Free energy of a spin-1 Heisenberg cluster of six sites

Quantum spins a, b, c, d, e, f of size 1 have H = ΣJ S·S′ = a·b + a·c + a·e + b·d + c·d + d·f + 3 (a·d + b·c). With ħ and Boltzmann's constant 1, bound F = −T ln Z at T = 4.

Bounds are rounded outwards (lower ones down, upper ones up), and the gaps between them come from the printed numbers.

There are 3⁶ = 729 states. With X = S(S + 1) = 2, the means mₙ of Hⁿ over them are m₁ = 0, m₂ = ΣJ²XX′/3 = (6×2² + 2×9×2²)/3 = 32 and, with four triangles, abc, abd, acd and bcd, m₃ = (2/3)ΣΠ(JX) − ΣJ³XX′/6 = (2/3)(4×24) − 240/6 = 24. Exact integer traces give the next ones as 7840/3, 89480/27, 7527632/27, 27911576/81.

Adding angular momenta, a·(b + c + e) ≥ −4, 3 a·d ≥ −6, 3 b·c ≥ −6 and d·(b + c + f) ≥ −4, so H ≥ −20. Parallel spins give the ceiling 12.

Z/729 is the mean over the spectrum of φ(x) = exp(−(1/4)x), whose derivatives alternate in sign. A Gauss, Radau or Lobatto rule replaces the spectrum by a few weighted nodes with the same first K moments. It fixes none, one or both of those two ends as nodes, and the others are the roots of an orthogonal polynomial. By Hermite's remainder it overestimates Z if it has a node at −20, and otherwise underestimates it.
K = 2: Radau gives (2/27) φ(−20) + (25/27) φ(8/5) ≈ 10.994 + 0.621, so F ≥ −36.176.
   Radau gives (9/11) φ(−8/3) + (2/11) φ(12) ≈ 1.5936 + 0.0091, so F ≤ −28.253.
K = 3: Lobatto gives (103/3880) φ(−20) + 0.8355 φ(−35/26) + (383/2776) φ(12) ≈ 3.940 + 1.170 + 0.007, so F ≥ −32.897.
   Gauss, from the roots of 4x² − 3x − 128, gives 0.5331 φ((3 − 11√17)/8) + 0.4669 φ((3 + 11√17)/8) ≈ 2.003 + 0.103, so F ≤ −29.345.
K = 4: Radau, from the roots of 1149x² − 3808x − 32054, gives 0.0093586 φ(−20) + 0.62669 φ(−3.879) + 0.36395 φ(7.193) ≈ 1.389 + 1.653 + 0.060, so F ≥ −30.895.
   Radau, from the roots of 309x² + 1536x − 5174, gives 0.32310 φ(−7.2731) + 0.5953 φ(2.302) + 0.08162 φ(12) ≈ 1.9907 + 0.3348 + 0.0041, so F ≤ −29.749.
K = 5: Lobatto, from the roots of 394677x² + 1044110x − 7844077, gives 0.003519 φ(−20) + 0.4146 φ(−5.973) + 0.5115 φ(3.327) + 0.07040 φ(12) ≈ 0.5223 + 1.8456 + 0.2226 + 0.0035, so F ≥ −30.180.
   Gauss, from the roots of x³ − 0.37298x² − 81.387x − 12.065, gives 0.19709 φ(−8.7603) + 0.60718 φ(−0.14838) + 0.1957 φ(9.282) ≈ 1.7612 + 0.6301 + 0.0192, so F ≤ −29.886.
K = 6: Radau, from the roots of x³ − 2.7824x² − 73.402x + 55.151, gives 0.00130242 φ(−20) + 0.26116 φ(−7.6921) + 0.57181 φ(0.73625) + 0.1657 φ(9.738) ≈ 0.19330 + 1.78676 + 0.47568 + 0.01452, so F ≥ −29.984.
   Radau, from the roots of x³ + 5.8020x² − 50.692x − 115.46, gives 0.12932 φ(−9.7785) + 0.53307 φ(−1.9817) + 0.2864 φ(5.958) + 0.05121 φ(12) ≈ 1.4906 + 0.8749 + 0.0646 + 0.0025, so F ≤ −29.922.

Twenty traces took 0.3 s. Gaps are relative to −T ln 729 − F, which is 3.57 at the last row's midpoint, and K = 11 is skipped.
K | F ≥ | F ≤ | gap
6 | −29.984 | −29.922 | 1.7%
7 | −29.945 | −29.932 | 0.36%
8 | −29.9362 | −29.9341 | 0.059%
9 | −29.93484 | −29.93449 | 0.0098%
10 | −29.934623 | −29.934569 | 0.0015%
12 | −29.93458086 | −29.93458005 | 2.3×10⁻⁵%
For the lower bound at K = 6, the bond-by-bond floor −24 gives −30.016, and the floor −13.59 from a certified diagonalization gives −29.950.

The susceptibility has χT = tr M²e^(−H/T)/Z, with M = ΣSᶻ. The same rules bound that trace, on the spectrum weighted by M², and it is divided by the opposite bound on Z. The mean of M² over all states is ΣX/3 = 4, that of M²H is (2/9)ΣJXX′ = 32/3, and higher powers of H give 4384/27, 28832/27, 1238528/81, 10224944/81. With K = 12:
T | F ≥ | F ≤ | χT ≥ | χT ≤
16 | −106.448 | −106.447 | 3.400 | 3.401
8 | −54.642 | −54.641 | 2.929 | 2.930
4 | −29.935 | −29.934 | 2.278 | 2.279
2 | −19.242 | −19.240 | 1.607 | 1.610
1 | −15.64 | −15.33 | 0.78 | 1.73